Hydrogen in a spherical cavity with a harmonic potential and a Robin wall: Temple and Lehmann bounds

In atomic units, H = −½∇² − 1/r + 2r² acts in the 3D continuum region r < 1, with ∂ψ/∂r = −2ψ at r = 1. Enclose E, the second level with ℓ = 1. Levels are counted within that sector.

Bounds, including intermediate ones, are rounded outwards (lower ones down, upper ones up). Gaps and percentages come from the printed numbers.

If E < ρ ≤ E₃, the third level, then (H − E)(H − ρ) ≥ 0. That gives Temple's E ≥ ⟨H⟩ − variance/(ρ − ⟨H⟩) whenever ⟨H⟩ < ρ. A polynomial with two nodes whose local energy Hψ/ψ is proved to exceed 42.6 shows that E₃ does too. Rounding down, take ρ = 42.

Put r = x and write the radial function as r f(x). On 0 < x < 1,
  Hf = [−x f″ − 4f′ − (2 − 4x³)f]/(2x).
The measure is x⁴ dx, and f needs f′(1) = −3f(1). The first three basis functions are
  f₁ = 4 − 3x,  Hf₁ = 2/x + 3 + 8x² − 6x³
  f₂ = 5x − 4x²,  Hf₂ = −10/x + 15 + 4x + 10x³ − 8x⁴
  f₃ = 6x² − 5x³,  Hf₃ = −30 + 39x + 5x² + 12x⁴ − 10x⁵
i, j | ⟨fᵢ, fⱼ⟩ | ⟨fᵢ, Hfⱼ⟩ | ⟨Hfᵢ, Hfⱼ⟩
1, 1 | 17/35 | 159/70 | 77471/6930
1, 2 | 17/42 | 1237/630 | 25561/2310
2, 2 | 22/63 | 2657/1386 | 1355899/90090
1, 3 | 29/84 | 15971/9240 | 496487/45045
2, 3 | 11/36 | 1447/792 | 1553369/90090
3, 3 | 3/11 | 11075/6006 | 357473/16380

The 2×2 secular equation 25245ε² − 588660ε + 2178976 = 0 has roots 4.6150 and 18.703 (rounded up), so E ≤ 18.703. Lehmann's vector, which maximizes the Temple bound, is near
  f = 51f₁ − 62f₂ = 204 − 463x + 248x²,
  Hf = 722/x − 777 − 248x + 408x² − 926x³ + 496x⁴,
with ⟨H⟩ ≈ 18.703 and variance 18.94. Subtracting 18.94/23.30 ≈ 0.813 gives E ≥ 17.890.
The 3×3 secular equation ε³ − 67.64733ε² + 1117.828ε − 3814.054 ≈ 0 has roots 4.6110, 18.626 and 44.412 (rounded up), so E ≤ 18.626. Lehmann's vector is near
  f = 24f₁ − 35f₂ + 7f₃ = 96 − 247x + 182x² − 35x³,
  Hf = 398/x − 663 + 133x + 227x² − 494x³ + 364x⁴ − 70x⁵,
with ⟨H⟩ ≈ 18.62343 and variance 16.164. Subtracting 16.164/23.377 ≈ 0.69145 gives E ≥ 17.931.

More polynomials close the gap, which is given relative to Δ = E₃ − E ≈ 24.2:
functions | Ritz upper | Temple with Ritz's vector | Lehmann lower | gap/Δ | seconds
2 | 18.71 | 17.89 | 17.89 | 0.034 | 0.002
3 | 18.63 | 17.93 | 17.93 | 0.029 | 0.004
4 | 18.4137 | 18.3944 | 18.4047 | 3.7e-4 | 0.005
5 | 18.4118 | 18.4039 | 18.4063 | 2.3e-4 | 0.006
7 | 18.410954 | 18.410932 | 18.410938 | 6.6e-7 | 0.01
9 | 18.410952300 | 18.410952277 | 18.410952285 | 6.2e-10 | 0.01

At ρ = 42, raising the lower bound from 17.93 to 18.410952285 closes 69% of the 3-function gap.

Local-energy bounds on the lowest level at four values of ℓ:
ℓ | lower | upper
0 | 1.014 | 1.015
1 | 4.610 | 4.611
2 | 8.911 | 8.912
3 | 14.218 | 14.219
So E lies above the lowest levels of ℓ = 0, 1, 2 and 3.